Consistent marginals for the spin-1 Heisenberg chain with a field along x

Each site n ∈ ℤ has a spin Sₙ of length 1 (ħ = 1), and

H = Σₙ [Sₙ·Sₙ₊₁ − 2 Sˣₙ].

Bound the ground-state energy per site, e, by requiring a cluster's density matrix to look translation invariant.

Gaps and percentages come from the printed, rounded numbers, unless stated otherwise.

On S₁S₂S₃, sharing each term equally among its copies gives

K = (1/2) (S₁·S₂ + S₂·S₃) − (2/3) (Sˣ₁ + Sˣ₂ + Sˣ₃),

whose translates add up to H. The lowest of the 27 levels of K is −13/6. So e ≥ −13/6 (bounds are verified and rounded outwards). Averaged over translations, the true state has the same reduced density matrix (marginal) on S₁S₂ and S₂S₃, and minimizing ⟨K⟩ under that condition raises the bound to −1.854. To see what matters, each row below requires one more operator to have the same mean on all its copies in the cluster. Each was picked for its gain and simplicity, from up to 13 tried at that step. Any last rows that gained almost nothing are left out.

operator | copies' means in the previous optimal density matrix | e ≥ | part of the full gain so far
Sˣₙ | 0.75, −0.50, 0.75 | −1.878 | 92%
(Sˣₙ)² | 0.49, 0.63, 0.49 | −1.854 | 100%

The multipliers of these conditions add terms that cancel between translates. Rounded, they give the certificate

K′ = 0.5 S₁·S₂ + 0.5 S₂·S₃ − 0.4 Sˣ₁ − 1.2 Sˣ₂ − 0.4 Sˣ₃ − 0.2 (Sˣ₁)² + 0.4 (Sˣ₂)² − 0.2 (Sˣ₃)².

The lowest of the 27 levels of K′ is −1.8546. So e ≥ −1.855. The last row's −1.854 uses the multipliers before rounding, in a separate certificate.

On S₁…S₄, equal shares give −1.931, and equal marginals on S₁S₂S₃ and S₂S₃S₄ give −1.771.

operator | copies' means in the previous optimal density matrix | e ≥ | part of the full gain so far | lost if only this row is dropped (from unrounded values)
Sˣₙ | 0.81, 0.19, 0.19, 0.81 | −1.800 | 82% | 25%
Sₙ·Sₙ₊₁ | −1.38, −1.07, −1.38 | −1.783 | 93% | 7%
(Sˣₙ)²(Sˣₙ₊₁)² | 0.288, 0.343, 0.288 | −1.778 | 96% | 2%
SˣₙSˣₙ₊₁(Sˣₙ₊₂)² | −0.071, −0.096 | −1.776 | 97% | 2%
(Sˣₙ)²Sˣₙ₊₁ | 0.096, 0.116, 0.120 | −1.775 | 98% | 0.9%

Rounded, the multipliers of these conditions give

K″ = 0.24 S₁·S₂ + 0.48 S₂·S₃ + 0.28 S₃·S₄ − 0.24 Sˣ₁ − 0.68 Sˣ₂ − 0.74 Sˣ₃ − 0.34 Sˣ₄ + 0.04 (Sˣ₁)²(Sˣ₂)² + 0.04 (Sˣ₂)²(Sˣ₃)² − 0.08 (Sˣ₃)²(Sˣ₄)² + 0.18 Sˣ₁Sˣ₂(Sˣ₃)² − 0.18 Sˣ₂Sˣ₃(Sˣ₄)² − 0.12 (Sˣ₁)²Sˣ₂ + 0.04 (Sˣ₂)²Sˣ₃ + 0.08 (Sˣ₃)²Sˣ₄.

The lowest of the 81 levels of K″ is −1.7771. So e ≥ −1.778. The last row's −1.775 uses the multipliers before rounding, and the full −1.771 uses all the conditions, in separate certificates.

Matrix-product states of bond dimension χ give e ≤ −1.696 (χ = 2), −1.714 (χ = 4), −1.717 (χ = 8) and −1.718 (χ = 16 to 32). The best product state found has −1.500, so the correlation energy is about 0.218. The table's three lower bounds impose no condition, equal means for the terms of H, and equal marginals. The gap from the third to −1.718 is given relative to the correlation energy.

cluster | states | no condition | terms of H | marginals | gap | time
S₁S₂ | 9 | −2 | −2 | −2 | 129% | 0.02 s
S₁S₂S₃ | 27 | −13/6 | −1.878 | −1.854 | 62% | 0.03 s
S₁…S₄ | 81 | −1.931 | −1.783 | −1.771 | 24% | 0.2 s

Hence −1.771 ≤ e ≤ −1.718. The lower bound comes from the marginals on S₁…S₄, by a separate certificate that is not printed. On S₁…S₄, operators outside H close 18% of the gap left at −1.783.

uncertified mean | optimum on 3 spins | on 4 | trial state
Sₙ·Sₙ₊₁ | −1.187 | −1.040 | −0.957
Sˣₙ | 0.333 | 0.365 | 0.381
(Sˣₙ)² | 0.586 | 0.574 | 0.585

The optimum has entropy under 0.01 bits on S₁S₂S₃ but 1.42 on S₁S₂, a drop that no translation-invariant state can have. On S₁…S₄ the drop is 0.55 bits.

With coefficient g on O = Sˣₙ, equal marginals within S₁…S₄ and freshly optimized trial states with χ ≤ 16 give:

g | e ≥ | e ≤ | product state | gap | ⟨O⟩ at the optimum | in the trial state
−0.5 | −1.501 | −1.403 | −1.031 | 26% | 0.000 | 0.041
−1 | −1.514 | −1.453 | −1.125 | 19% | 0.153 | 0.154
−2 | −1.771 | −1.718 | −1.500 | 24% | 0.365 | 0.381
−3 | −2.266 | −2.226 | −2.125 | 40% | 0.620 | 0.637
−4 | −3.000001 | −2.999999 | −3.000000 | too little correlation energy | 0.877 | 1.000